Lehmann's bounds on two ¹Σ⁺ levels of LiH₂³⁺ (line with spacings R and 2R, R = 1.25 bohr)

Two electrons move in the continuum around fixed nuclei: H(1), H(2) and Li lie on a line in that order, with spacings R and 2R, where R = 1.25. In atomic units Ĥ = h₁ + h₂ + 1/r₁₂, with h = −∇²/2 − 1/r_H(1) − 1/r_H(2) − 3/r_Li. Energies omit the nuclear repulsion, 1/1.25 + 3/2.5 + 3/3.75 = 2.8. The point group is C∞v, of whose rotations about the z axis only multiples of 45° are used to sort the states. In the sector ¹Σ⁺ (totally symmetric), the levels are E₀ ≤ E₁ ≤ …, with each multiplet counted once. Enclose the lowest few together.

Energy bounds are rounded outwards (lower ones and ρ down, upper ones up), and certified gaps are rounded up. The height above E₀ and its percentage come from the printed bounds.

The states of h below −0.81 are counted by the eigenvalues above 1 of its Birman–Schwinger kernel. Expanding that in 1518 Sturmians, with a bound on the rest, shows that eigenvalue number 19 is at most 0.958, so there are only 18: 8×σ + 4×π + δ. Gaussian orbitals |i⟩ approximate those, and 5×σ + 2×π more allow for correlation. Bounds on their residuals prove h ≥ Σ eᵢ|i⟩⟨i| − 0.81(1 − P), where P projects on all 27. These are the main ones used below, with their radius about the centre of charge, their mean inverse distance from each kind of centre (which shows where they sit) and their e:

orbital | √⟨r²⟩ | ⟨1/r_H(1)⟩ | ⟨1/r_H(2)⟩ | ⟨1/r_Li⟩ | e
1σ | 1.36 | 0.27 | 0.40 | 3.00 | −5.169
2σ | 1.76 | 0.79 | 1.18 | 0.46 | −2.426
3σ | 2.07 | 0.78 | 0.65 | 0.63 | −1.829
4σ | 2.7 | 0.22 | 0.29 | 0.78 | −1.622
5σ | 3.0 | 0.57 | 0.69 | 0.40 | −1.237
6σ | 3.1 | 0.48 | 0.42 | 0.43 | −1.037
7σ | 4.1 | 0.36 | 0.35 | 0.31 | −0.884

Without repulsion a configuration has its bare energy, the sum of its e. A state with an electron outside P is only known to lie above −5.169 − 0.81 = −5.979, a ceiling on every bound from these orbitals. Bazley's projection restores part of the repulsion: by Cauchy–Schwarz, 1/r₁₂ is at least the operator that is (Q r₁₂ Q)⁻¹ on a set Q of configurations and 0 elsewhere, so that replacement lowers every level.

Alone in Q, a configuration is lifted by 1/⟨r₁₂⟩, which is less than its true ⟨1/r₁₂⟩, while the others stay at their bare energies. The lowest few are:

sector | configuration | bare | ⟨r₁₂⟩ | bare + 1/⟨r₁₂⟩ | ⟨1/r₁₂⟩
¹Σ⁺ | (1σ)² | −5.169 − 5.169 = −10.338 | 0.7301 | −8.97 | 1.87
¹Σ⁺ | 1σ 2σ | −5.169 − 2.426 = −7.595 | 2.642 | −7.22 | 0.459
¹Σ⁺ | 1σ 3σ | −5.169 − 1.829 = −6.998 | 2.490 | −6.60 | 0.627
¹Σ⁺ | 1σ 4σ | −5.169 − 1.622 = −6.791 | 1.846 | −6.25 | 0.758
¹Σ⁺ | 1σ 5σ | −5.169 − 1.237 = −6.406 | 3.378 | −6.11 | 0.401
¹Σ⁺ | 1σ 6σ | −5.169 − 1.037 = −6.206 | 3.508 | −5.92 | 0.417
¹Σ⁺ | 1σ 7σ | −5.169 − 0.884 = −6.053 | 4.148 | −5.81 | 0.309

That projection supplies a ρ ≤ Eₙ. Take the lowest n Ritz functions ψ of K correlated Gaussians, with upper bounds λ and residuals r = (Ĥ − λ)ψ. If their matrix of (Ĥ − x)(Ĥ − ρ) has k negative eigenvalues, then at least k levels lie between x and ρ, so Eₙ₋ₖ > x. That is Lehmann's bound. Even with half its kinetic energy, h is certified to stay above −10.9. So with T the electrons' kinetic energy and any s > 0, Ĥ + c ≥ (T + s)/2 for c = 21.8 + s/2. Dividing the product by Ĥ + c gives a weighted bound, in which (ρ + c)μ takes the place of ‖r‖² when x is near λ, for a certified μ ≥ 2⟨r|(T + s)⁻¹|r⟩. For comparison, "one by one" estimates the gap from applying that to single functions from the top down, each taking as its ρ the better of the result for the level above and Bazley's bound on it.

¹Σ⁺ has 13·14/2 (σ⊗σ) + 6·7/2 (π⊗π) + 1·2/2 (δ⊗δ) = 113 configurations. With Q made from the lowest orbitals:

orbitals | size of Q | E₀ ≥ | E₁ ≥ | E₂ ≥
1 | 1 | −8.969 | −7.595 | −6.998
2 | 3 | −8.965 | −7.214 | −6.998
3 | 6 | −8.952 | −7.201 | −6.791
5 | 7 | −8.950 | −7.201 | −6.791
8 | 13 | −8.926 | −7.200 | −6.523
12 | 25 | −8.918 | −7.197 | −6.501
18 | 47 | −8.910 | −7.196 | −6.497
22 | 71 | −8.895 | −7.193 | −6.485
27 | 113 | −8.765 | −7.190 | −6.468

Take n = 2, ρ = −6.468, s = 5 and c = 24.3. In brackets is each Ritz value's gap to its weighted lower bound, with both rounded outwards:

K | λ₀ | λ₁ | seconds
8 | −8.574 (1.390) | −7.088 (2.322) | 0.4
16 | −8.609 (0.195) | −7.160 (0.939) | 0.6
32 | −8.618 (0.031) | −7.1809 (0.1689) | 1.5
64 | −8.6193 (0.0023) | −7.1837 (0.0200) | 4.1
128 | −8.61946 (0.00021) | −7.1841 (0.0014) | 11
256 | −8.619475 (0.000028) | −7.18413 (0.00016) | 38

At K = 256, the certified gaps compare with the estimates from the matrix's diagonal alone:

level | ‖r‖²/(ρ − λ) | unweighted gap | μ(ρ + c)/(ρ − λ) | weighted gap | one by one
E₀ | 0.406/2.151475 ≈ 0.19 | 0.19 | 3.27×10⁻⁶·17.832/2.151475 ≈ 2.7×10⁻⁵ | 0.000028 | 3.9×10⁻⁵
E₁ | 0.406/0.71613 ≈ 0.57 | 0.57 | 5.78×10⁻⁶·17.832/0.71613 ≈ 0.00014 | 0.00016 | 0.00014

level | leading configurations (uncertified) | best enclosure | height above E₀
E₀ | (1σ)² 96% | [−8.619503, −8.619475] | —
E₁ | 1σ 2σ 94%, 1σ 3σ 5% | [−7.18429, −7.18413] | [1.435185, 1.435373] (±0.0065%)